A rotor, row by row in Fourier space

(a) A particle on a ring has H = (p − 1/3)² + V on 2π-periodic functions, with p = −i d/dθ and V = −cos θ − cos 2θ. Enclose its lowest energy E₀.
(b) As in (a), with V = −6 cos θ − cos 2θ.
(c) As in (a), with V = −10 cos θ − cos 2θ.

Bounds are rounded outwards (lower ones down, upper ones up). Gaps and percentages come from the rounded numbers as printed.

(a) On e^(inθ), H has the diagonal dₙ = (n − 1/3)², with −1/2 at distance 1 and −1/2 at distance 2. For weights wₙ > 0, 2|ab| ≤ ta² + b²/t with t = wₘ/wₙ on each link shows that H ≥ E if (dₙ − E)wₙ ≥ Σ|Hₙₘ|wₘ, summed over m ≠ n, in every row. Start from w = 1 and raise the weights to the least integers that work.

For E = −1 the weights are 2, 5, 4, 2 at n = −1, …, 2:
  n = −1: (25/9)·2 = 50/9 ≥ (1/2)(1 + 5) + (1/2)(1 + 4) = 11/2
  n = 0: (10/9)·5 = 50/9 ≥ (1/2)(2 + 4) + (1/2)(1 + 2) = 9/2
  n = 1: (13/9)·4 = 52/9 ≥ (1/2)(5 + 2) + (1/2)(2 + 1) = 5
  n = 2: (34/9)·2 = 68/9 ≥ (1/2)(4 + 1) + (1/2)(5 + 1) = 11/2
Further out w = 1, the left side is at least 58/9 and the right at most 9/2. So E₀ ≥ −1.

For E = −7/10 the weights are 4, 13, 32, 25, 9, 3 at n = −2, …, 3:
  n = −2: (553/90)·4 = 1106/45 ≥ (1/2)(1 + 13) + (1/2)(1 + 32) = 47/2
  n = −1: (223/90)·13 = 2899/90 ≥ (1/2)(4 + 32) + (1/2)(1 + 25) = 31
  n = 0: (73/90)·32 = 1168/45 ≥ (1/2)(13 + 25) + (1/2)(4 + 9) = 51/2
  n = 1: (103/90)·25 = 515/18 ≥ (1/2)(32 + 9) + (1/2)(13 + 3) = 57/2
  n = 2: (313/90)·9 = 313/10 ≥ (1/2)(25 + 3) + (1/2)(32 + 1) = 61/2
  n = 3: (703/90)·3 = 703/30 ≥ (1/2)(9 + 1) + (1/2)(25 + 1) = 18
Further out w = 1, the left side is at least 1063/90 and the right at most 19/2. So E₀ ≥ −7/10 = −0.7.

The amplitudes 1, 4, 10, 8, 3, 1 from n = −2 give E₀ ≤ [49/9 + 256/9 + 100/9 + 256/9 + 25 + 64/9 − (4 + 40 + 80 + 24 + 3) − (10 + 32 + 30 + 8)]/(1 + 16 + 100 + 64 + 9 + 1) = −1129/1719 < −0.656.

So −0.700 ≤ E₀ ≤ −0.656, a gap of 3.3% of the zero-point energy (1.33). Numerically (uncertified) E₀ ≈ −0.6669. On the same scale the lower bounds −1.000 and −0.700 miss it by 25% and 2.5%, and the upper by 0.82%.

(b) On e^(inθ), H has the diagonal dₙ = (n − 1/3)², with −3 at distance 1 and −1/2 at distance 2.

For E = −16/3 the weights are 3, 6, 8, 7, 4, 2 at n = −2, …, 3:
  n = −2: (97/9)·3 = 97/3 ≥ 3(1 + 6) + (1/2)(1 + 8) = 51/2
  n = −1: (64/9)·6 = 128/3 ≥ 3(3 + 8) + (1/2)(1 + 7) = 37
  n = 0: (49/9)·8 = 392/9 ≥ 3(6 + 7) + (1/2)(3 + 4) = 85/2
  n = 1: (52/9)·7 = 364/9 ≥ 3(8 + 4) + (1/2)(6 + 2) = 40
  n = 2: (73/9)·4 = 292/9 ≥ 3(7 + 2) + (1/2)(8 + 1) = 63/2
  n = 3: (112/9)·2 = 224/9 ≥ 3(4 + 1) + (1/2)(7 + 1) = 19
Further out w = 1, the left side is at least 148/9 and the right at most 31/2. So E₀ ≥ −16/3 > −5.334.

For E = −79/16 the weights are 2, 6, 18, 43, 67, 61, 33, 12, 4 at n = −4, …, 4:
  n = −4: (3415/144)·2 = 3415/72 ≥ 3(1 + 6) + (1/2)(1 + 18) = 61/2
  n = −3: (2311/144)·6 = 2311/24 ≥ 3(2 + 18) + (1/2)(1 + 43) = 82
  n = −2: (1495/144)·18 = 1495/8 ≥ 3(6 + 43) + (1/2)(2 + 67) = 363/2
  n = −1: (967/144)·43 = 41581/144 ≥ 3(18 + 67) + (1/2)(6 + 61) = 577/2
  n = 0: (727/144)·67 = 48709/144 ≥ 3(43 + 61) + (1/2)(18 + 33) = 675/2
  n = 1: (775/144)·61 = 47275/144 ≥ 3(67 + 33) + (1/2)(43 + 12) = 655/2
  n = 2: (1111/144)·33 = 12221/48 ≥ 3(61 + 12) + (1/2)(67 + 4) = 509/2
  n = 3: (1735/144)·12 = 1735/12 ≥ 3(33 + 4) + (1/2)(61 + 1) = 142
  n = 4: (2647/144)·4 = 2647/36 ≥ 3(12 + 1) + (1/2)(33 + 1) = 56
Further out w = 1, the left side is at least 3847/144 and the right at most 43/2. So E₀ ≥ −79/16 > −4.938.

The amplitudes 1, 3, 8, 12, 11, 6, 2, 1 from n = −3 give E₀ ≤ [100/9 + 49 + 1024/9 + 16 + 484/9 + 100 + 256/9 + 121/9 − 6(3 + 24 + 96 + 132 + 66 + 12 + 2) − (8 + 36 + 88 + 72 + 22 + 6)]/(1 + 9 + 64 + 144 + 121 + 36 + 4 + 1) = −4177/855 < −4.885.

So −4.938 ≤ E₀ ≤ −4.885, a gap of 2.5% of the zero-point energy (2.10). Numerically (uncertified) E₀ ≈ −4.9049. On the same scale the lower bounds −5.334 and −4.938 miss it by 20% and 1.6%, and the upper by 0.95%.

(c) On e^(inθ), H has the diagonal dₙ = (n − 1/3)², with −5 at distance 1 and −1/2 at distance 2.

For E = −9 the weights are 2, 5, 9, 12, 11, 7, 4, 2 at n = −3, …, 4:
  n = −3: (181/9)·2 = 362/9 ≥ 5(1 + 5) + (1/2)(1 + 9) = 35
  n = −2: (130/9)·5 = 650/9 ≥ 5(2 + 9) + (1/2)(1 + 12) = 123/2
  n = −1: (97/9)·9 = 97 ≥ 5(5 + 12) + (1/2)(2 + 11) = 183/2
  n = 0: (82/9)·12 = 328/3 ≥ 5(9 + 11) + (1/2)(5 + 7) = 106
  n = 1: (85/9)·11 = 935/9 ≥ 5(12 + 7) + (1/2)(9 + 4) = 203/2
  n = 2: (106/9)·7 = 742/9 ≥ 5(11 + 4) + (1/2)(12 + 2) = 82
  n = 3: (145/9)·4 = 580/9 ≥ 5(7 + 2) + (1/2)(11 + 1) = 51
  n = 4: (202/9)·2 = 404/9 ≥ 5(4 + 1) + (1/2)(7 + 1) = 29
Further out w = 1, the left side is at least 250/9 and the right at most 18. So E₀ ≥ −9.

For E = −137/16 the weights are 2, 4, 9, 18, 25, 23, 14, 6, 2 at n = −4, …, 4:
  n = −4: (3937/144)·2 = 3937/72 ≥ 5(1 + 4) + (1/2)(1 + 9) = 30
  n = −3: (2833/144)·4 = 2833/36 ≥ 5(2 + 9) + (1/2)(1 + 18) = 129/2
  n = −2: (2017/144)·9 = 2017/16 ≥ 5(4 + 18) + (1/2)(2 + 25) = 247/2
  n = −1: (1489/144)·18 = 1489/8 ≥ 5(9 + 25) + (1/2)(4 + 23) = 367/2
  n = 0: (1249/144)·25 = 31225/144 ≥ 5(18 + 23) + (1/2)(9 + 14) = 433/2
  n = 1: (1297/144)·23 = 29831/144 ≥ 5(25 + 14) + (1/2)(18 + 6) = 207
  n = 2: (1633/144)·14 = 11431/72 ≥ 5(23 + 6) + (1/2)(25 + 2) = 317/2
  n = 3: (2257/144)·6 = 2257/24 ≥ 5(14 + 2) + (1/2)(23 + 1) = 92
  n = 4: (3169/144)·2 = 3169/72 ≥ 5(6 + 1) + (1/2)(14 + 1) = 85/2
Further out w = 1, the left side is at least 4369/144 and the right at most 37/2. So E₀ ≥ −137/16 > −8.563.

The amplitudes 1, 4, 8, 12, 11, 7, 3, 1 from n = −3 give E₀ ≤ [100/9 + 784/9 + 1024/9 + 16 + 484/9 + 1225/9 + 64 + 121/9 − 10(4 + 32 + 96 + 132 + 77 + 21 + 3) − (8 + 48 + 88 + 84 + 33 + 7)]/(1 + 16 + 64 + 144 + 121 + 49 + 9 + 1) = −10268/1215 < −8.451.

So −8.563 ≤ E₀ ≤ −8.451, a gap of 4.4% of the zero-point energy (2.53). Numerically (uncertified) E₀ ≈ −8.4718. On the same scale the lower bounds −9.000 and −8.563 miss it by 21% and 3.6%, and the upper by 0.82%.